Onsager's lower bound for La²⁰⁺

La²⁰⁺ (rubidium-like lanthanum) has 37 electrons and a fixed nucleus, with H = Σᵢ(−½∇ᵢ² − 57/rᵢ) + W (continuum, nonrelativistic, atomic units), where W sums 1/rᵢⱼ over 666 pairs. Bound its lowest energy E by replacing W with a one-electron potential.

Bounds are rounded outwards (lower ones down, upper ones up). Gaps and percentages come from the printed numbers.

The Hartree–Fock determinant [Kr] 4d ²D gives E ≤ −8057. Its repulsion, 2231, is a spherical Hartree energy of 2407 less X = 176 for exchange and self-interaction. Dropping W leaves hydrogenic shells with 2, 8, 18 and 9 electrons, so E ≥ −57²(2/2 + 8/8 + 18/18 + 9/32) ≥ −10661.

Smear each electron into a unit cloud ∝ exp(−|x − xᵢ|²/s²). By Newton's theorem two clouds repel by at most 1/rᵢⱼ, and the 37 clouds minus any screening charge σ have positive Coulomb energy, a square that we drop. If σ is a sum of Gaussians with charges q and radii a,

W ≥ Σᵢu(rᵢ) − D,  u(r) = Σq erf(r/√(a² + s²))/r − 1/(√(2π)s),  D = ΣΣqq′/√(π(a² + a′²)).

The electrons are now independent, so E is at least the sum of the 37 lowest levels of −½∇² − 57/r + u, less D. One Gaussian, with q = 31.8, a = 0.19 and s = 0.063, makes u = 31.8 erf(r/√0.040069)/r − 1/(0.063√(2π)) and D = 31.8²/(0.19√(2π)) ≤ 2123.30. Sturm counts bound the levels from below, per electron: 1s² −1452.94, 2s² −250.45, 2p⁶ −245.88, 3s² −71.20, 3p⁶ −66.52, 3d¹⁰ −55.54, 4s² −36.40, 4p⁶ −34.58, 4d −30.86, so E ≥ −6290.12 − 2123.30 ≥ −8414.

Mean radii run from 0.027 to 0.66, so let each electron take, at each r, the allowed s that makes u largest. Each row refits the parameters (the first four rows start from the later ones), and its gap is measured from −8057.

Gaussians in σ | total charge | allowed widths | E ≥ | gap | gap/X | seconds
1 | 31.8 | 0.063 | −8414 | 357 | 2.03 | 0.7
4 | 37.1 | 0.055 | −8347 | 290 | 1.65 | 0.7
4 | 37 | 0.034, 0.096 | −8267 | 210 | 1.19 | 0.8
4 | 37.09 | 0.03, 0.069, 0.16 | −8247 | 190 | 1.08 | 0.9
1 | 30.3 | all | −8341 | 284 | 1.61 | 0.5
2 | 34.6 | all | −8235 | 178 | 1.01 | 0.6
3 | 36.6 | all | −8225 | 168 | 0.955 | 2
4 | 36.8 | all | −8223 | 166 | 0.943 | 2

Of the first row's gap, more Gaussians alone remove 19%, free widths alone 20%, and both 54%.

With the single width 0.055, (q, a) = (1, 0.058), (5.7, 0.08), (17.4, 0.2), (13, 0.51) gives D ≤ 2240.41 and, per electron, the lower bounds 1s² −1431.49, 2s² −243.28, 2p⁶ −235.65, 3s² −69.48, 3p⁶ −64.89, 3d¹⁰ −54.68, 4s² −31.55, 4p⁶ −29.71, 4d −26.09, so E ≥ −6105.99 − 2240.41 ≥ −8347.

The last row's (q, a) = (1.7, 0.026), (6.1, 0.075), (16.9, 0.21), (12.1, 0.52) gives D ≤ 2334.01 (the unrounded sum of self-energies near 44.3, 198, 543, 112 and cross terms near 147, 153, 44.6, 522, 159, 411). At a few radii, with one term for each Gaussian and the smeared electron's self-energy last, adding the terms as rounded:

r | best s | u(r) | screened charge 57 − ru
0.02 | 0.019 | 53 + 87 + 90 + 26 − 21 = 235 | 52.3
0.05 | 0.028 | 31.8 + 76.0 + 88.4 + 26.1 − 14.2 = 208.1 | 46.6
0.1 | 0.044 | 16.9 + 54.7 + 82.8 + 25.8 − 9.1 = 171.1 | 39.9
0.2 | 0.073 | 8.5 + 30.3 + 67.3 + 24.8 − 5.5 = 125.4 | 31.9
0.5 | 0.18 | 3.40 + 12.20 + 33.44 + 19.39 − 2.22 = 66.21 | 23.9
1 | 0.40 | 1.70 + 6.10 + 16.87 + 11.72 − 1.00 = 35.39 | 21.6

Its lowest levels, beside those of the bare nucleus:

subshell | electrons | −57²/2n² | level ≥ | running sum
1s | 2 | −1625 | −1395.66 | −2791.32
2s | 2 | −406 | −236.74 | −3264.80
2p | 6 | −406 | −226.04 | −4621.04
3s | 2 | −181 | −66.97 | −4754.98
3p | 6 | −181 | −62.21 | −5128.24
3d | 10 | −181 | −53.21 | −5660.34
4s | 2 | −102 | −27.23 | −5714.80
4p | 6 | −102 | −25.31 | −5866.66
4d | 1 | −102 | −21.86 | −5888.52

So E ≥ −5888.52 − 2334.01 ≥ −8223, and the gap of 166 is 2.1% of the upper bound's size and 7.4% of the repulsion. Deleting each Gaussian in turn, without refitting, costs 43, 239, 624 and 118.

Evaluating each step in the determinant splits the gap (uncertified):

source | first row | last row
smearing | 166.2 | 72.6
square: clouds about their spherical mean | 121.5 | 90.6
square: that mean minus σ | 58.7 | 0.4
the rest: orbital relaxation, mesh and rounding | 10.6 | 2.4

The hole energy, u minus the potential of σ, stands in for exchange. Per electron:

orbital | ⟨r⟩ | s there | exchange | hole energy | ratio
1s | 0.027 | 0.021 | −19.8 | −30.0 | 1.5
2s | 0.11 | 0.047 | −7.83 | −13.7 | 1.7
2p | 0.097 | 0.043 | −7.74 | −15.3 | 2.0
3s | 0.30 | 0.10 | −3.73 | −6.70 | 1.8
3p | 0.29 | 0.10 | −3.58 | −7.01 | 2.0
3d | 0.26 | 0.090 | −3.32 | −7.30 | 2.2
4s | 0.63 | 0.23 | −1.55 | −3.10 | 2.0
4p | 0.64 | 0.23 | −1.34 | −3.09 | 2.3
4d | 0.66 | 0.24 | −1.27 | −3.01 | 2.4

Summed over the determinant's electrons, hole energies overshoot exchange by 20, 57, 66 and 15 in shells n = 1, 2, 3 and 4. The gap is 8.0 times the 4d orbital's binding energy, 20.8, far too coarse for ionization energies.